Delsarte–Yudin bounds for 43 particles on the sphere S³ with the soft-core repulsion 1/(1 + (r/1.2)³)

N = 43 classical particles lie on the unit sphere in ℝ⁴, and r is the chord between two. The energy E sums 1/(1 + (r/1.2)³) over all 903 pairs, and E₀ is its minimum. Particles may coincide.

Bounds are rounded outwards (lower ones down, upper ones up). Gaps and the slack on the trial come from the printed bounds.

Write 1/(1 + (r/1.2)³) as f(t), with t = x·y = 1 − r²/2. The zonal polynomials of S³ are P₁ = t, P₂ = (4t² − 1)/3, P₃ = 2t³ − t, P₄ = (16t⁴ − 12t² + 1)/5, P₅ = (16t⁵ − 16t³ + 3t)/3, … By the addition theorem, each structure factor S_k = 1 + (2/43) Σ_pairs P_k(t) is a sum of squares. For h = Σ c_k P_k,
E = 924.5 c₀ − 21.5 h(1) + Σ_pairs (f − h) + 21.5 Σ_(k≥1) c_k S_k,
so E₀ ≥ 924.5 c₀ − 21.5 h(1) if h ≤ f and c₁, c₂, … ≥ 0. Numerically f = 0.440 + 0.403 P₁ + 0.179 P₂ + 0.0359 P₃ − 0.0143 P₄ − 0.0194 P₅ − 0.0125 P₆ + … The negative P₄ term rules out h = f.

Linear programs find h, and interval arithmetic proves h ≤ f. The dual optimum (uncertified) gives a particle w partners at each contact point t, and its first negative S_k shows the least degree worth trying next.
degree | t (w) with w ≥ 0.01 | f(t) | lower bound | next S_k ≤ −0.002 (k ≤ 20) | seconds
1 | −0.024 (42) | 0.371 | 334.9 | S₂ = −13 | 0.06
2 | −1 (8.2), 0.213 (33.8) | 0.178, 0.467 | 370.52 | S₃ = −14 | 0.04
3 | −1 (5.4), 0 (32.3), 1 (4.4) | 0.178, 0.379, 1 | 377.548 | – | 0.04

The best of 300 descents puts the particles on 8 sites, to within r = 0.02: 3 sites holding 6 and 5 sites holding 5. Pairs of sites lie at t = −0.997 (×4), −0.050 (×3), −0.023 (×6), −0.0003 (×6), 0.025 (×6), 0.054 (×3). Its S_k start 0.0025, 0.024, 0.23, 17, 0.16, 6.0. Its verified energy gives 377.548 ≤ E₀ ≤ 377.816. Random positions average 397.67, so the correlation energy (the amount that the upper bound saves) is 19.85. Relative to the correlation energy, the gap is 216% at degree 1, 37% at 2 and 1.4% at 3.

A short certificate is exactly
h = 0.431629 + 0.38216 P₁ + 0.15718 P₂ + 0.02903 P₃,
with h ≤ f proved on 26 subintervals. It has h(1) = 0.999999 against f(1) = 1, so E₀ ≥ 377.541. Its slack on the trial is 0.275. From unrounded values, the S_k supply 89.5% of that, including S₁ (7.6%), S₂ (30.1%) and S₃ (51.8%). The table shares out the rest, assigning the trial's pairs to the nearest local minimum of f − h.
t | P₁, P₂, P₃ | f | h | pairs | share of slack
−1 | −1, 1, −1 | 0.177632 | 0.177619 | 115 | 0.7%
5×10⁻⁵ | 5×10⁻⁵, −0.333, −5×10⁻⁵ | 0.379262 | 0.379253 | 693 | 9.8%
1 | 1, 1, 1 | 1.000000 | 0.999999 | 95 | under 0.1%

The same h gives E₀ ≥ 0.2158145N² − 0.4999995N for every N.
N | lower | trial's sites × occupancy | upper
41 | 342.284 | 1×6 + 7×5 | 342.437
42 | 359.696 | 2×6 + 6×5 | 359.939
43 | 377.541 | 3×6 + 5×5 | 377.816
44 | 395.816 | 4×6 + 4×5 | 396.071
45 | 414.524 | 3×6 + 3×5 + 3×4 | 415.306

Must particles come close? If all pairs have r ≥ r₀, h ≤ f is only needed there, and degree 20 gives E ≥ 377.566 for r₀ = 0.02, E ≥ 377.653 for r₀ = 0.05 and E ≥ 377.942 for r₀ = 0.1. The last exceeds the upper bound, so every ground state has a pair with r < 0.1.